36 bosons on Haldane's sphere at 2l = 15 with V₀ and V₂ repulsion

N = 36 bosons share the 16 orbitals of one Landau level on a sphere, a finite shell with l = 15/2. That is one flux quantum below the value 2l = (1/2) N − 2 of the Read–Rezayi ν = 2 state. With n_m the number of pairs of angular momentum 2l − m (m even), and Haldane's pseudopotentials V_m as coefficients,
H = n₀ + 0.75 n₂.
Bound the ground-state energy E.

Bounds are rounded outwards (lower ones down, upper ones up), and the certificate's constant down. Gaps come from the printed numbers.

The 8 numbers n_m ≥ 0 sum to 630. Spread evenly over the pair states they give 237.41, the mean energy of all 3.2×10¹² states. The occupations 9 0 0 0 0 0 0 0 20 0 0 0 0 0 0 7 of the L_z orbitals give E ≤ 170.25. An unrestricted condensate (70 ms) gives E ≤ 174.28. Gaps to the best upper bound are given as shares of the 67.16 gained below that mean.

Minimizing ⟨H⟩ over mean n_m, under conditions that every state obeys, bounds E from below. The rank-k density multipole has the square G_k = 36 + 2 Σ R_k(m) n_m ≥ 0, where the 6j symbol in R_k(m) = 16(−1)^m{15/2 15/2 15−m; 15/2 15/2 k} makes it a polynomial in x = (15 − m)(16 − m)/127.5 − 1: R₁ = x, R₂ = (255 x² + 2 x − 85)/168.
The G_k with k ≤ 1 leave the bound at the trivial 0.
With G₁ and G₂ alone, the minimum 100.75 has n₀ ≈ 100.76, n₄ ≈ 406.08 and n₁₄ ≈ 123.17, where R₂ ≈ 0.686, −0.504, 0.953 and G₁ = G₂ = 0. Dually, with rounded multipliers, every V_m ≥ 0.1887 + 0.5952 R₁ + 0.4167 R₂, and Σ R_k n_m ≥ −18, so E ≥ 630·0.1887 − 18·1.0119 ≥ 100.66.
With G₁, …, G₃ alone, the minimum 111.66 has n₀ ≈ 111.66, n₄ ≈ 366.23, n₁₀ ≈ 59.06 and n₁₂ ≈ 93.04, where R₃ ≈ 0.470, −0.075, 0.045, −0.490 and G₁ = G₂ = G₃ = 0. Dually, again with rounded multipliers, every V_m ≥ 0.2075 + 0.4869 R₁ + 0.4236 R₂ + 0.1535 R₃, so E ≥ 630·0.2075 − 18·1.0640 ≥ 111.57.
With G₁, …, G₆ alone, the minimum 113.42 has n₀ ≈ 113.42, n₄ ≈ 350.90, n₈ ≈ 70.22, n₁₀ ≈ 13.10 and n₁₄ ≈ 82.36, where R₆ ≈ 0.067, −0.282, 0.314, −0.296, 0.671 and G₁ = G₂ = G₃ = G₆ = 0.
With G₁, …, G₈ alone, the minimum 136.17 has n₀ ≈ 136.18, n₄ ≈ 205.43, n₆ ≈ 150.41, n₈ ≈ 73.87, n₁₂ ≈ 42.80 and n₁₄ ≈ 21.30, where R₇ ≈ 0.026, −0.264, 0.322, −0.292, 0.414, −0.561 and G₁ = G₂ = G₅ = G₆ = G₇ = 0.
Each row gives the bound, and the multipole that its minimum violates most, both from unrounded n_m.
conditions | E ≥ | gap | worst multipole | time
G_k, k ≤ 1 | 0.00 | 253% | G₂ = −568 | <1 ms
G_k, k ≤ 2 | 100.75 | 103% | G₇ = −311 | <1 ms
G_k, k ≤ 3 | 111.66 | 87% | G₆ = −241 | <1 ms
G_k, k ≤ 4 | 111.66 | 87% | G₆ = −241 | <1 ms
G_k, k ≤ 5 | 111.66 | 87% | G₆ = −241 | <1 ms
G_k, k ≤ 6 | 113.42 | 85% | G₇ = −276 | <1 ms
G_k, k ≤ 8 | 136.17 | 51% | all ≥ 0 | <1 ms

A rounded certificate for the full linear program subtracts
0.268 G₁ + 0.1526 G₂ + 0.0924 G₅ + 0.1746 G₆ + 0.105 G₇
from H, leaving the constant −28.53360 and pair energies ≥ 0.26138. So E ≥ 630·0.26138 − 28.53360 ≥ 136.13. The best trial state's excess of 34.12 over that sits, by unrounded values, in n₂ (20%), G₆ (19%), G₁ (17%), G₇ (15%), G₂ (14%) and G₅ (10%), with the other 5% in smaller terms. The unrounded certificate, which isn't printed, proves the stronger 136.17.

In all, 136.17 ≤ E ≤ 170.25, with the lower bound from the unrounded certificate.

The mean n_m at each optimum, and the structure factor from all the unrounded n_m (uncertified):
m | x | spread evenly | linear program | best trial
0 | 0.88 | 143.60 | 136.18 | 112.38
2 | 0.43 | 125.07 | 0 | 77.15
4 | 0.04 | 106.54 | 205.43 | 191.85
6 | −0.29 | 88.01 | 150.41 | 113.93
8 | −0.56 | 69.49 | 73.87 | 25.04
10 | −0.76 | 50.96 | 0 | 29.07
12 | −0.91 | 32.43 | 42.80 | 41.85
14 | −0.98 | 13.90 | 21.30 | 38.73
G_k/36 for k = 1, …, 12, linear program: 0, 0, 6.30, 8.44, 0, 0, 0, 0.68, 4.21, 3.94, 4.57, 5.61.
Best trial: 0.62, 0.86, 1.08, 7.77, 1.00, 1.01, 1.38, 2.87, 3.34, 4.72, 4.80, 3.52.

Adding ⟨H⟩ ≤ 170.25 and extremizing each quantity proves that every ground state has 84.65 ≤ ⟨n₀⟩ ≤ 170.25, ⟨n₂⟩ ≤ 114.13, 48.41 ≤ ⟨G₄⟩ ≤ 434.10 and G₁ ≤ 127.2. As L(L + 1) = 63.75 G₁, its angular momentum is L ≤ 89, out of a possible 270.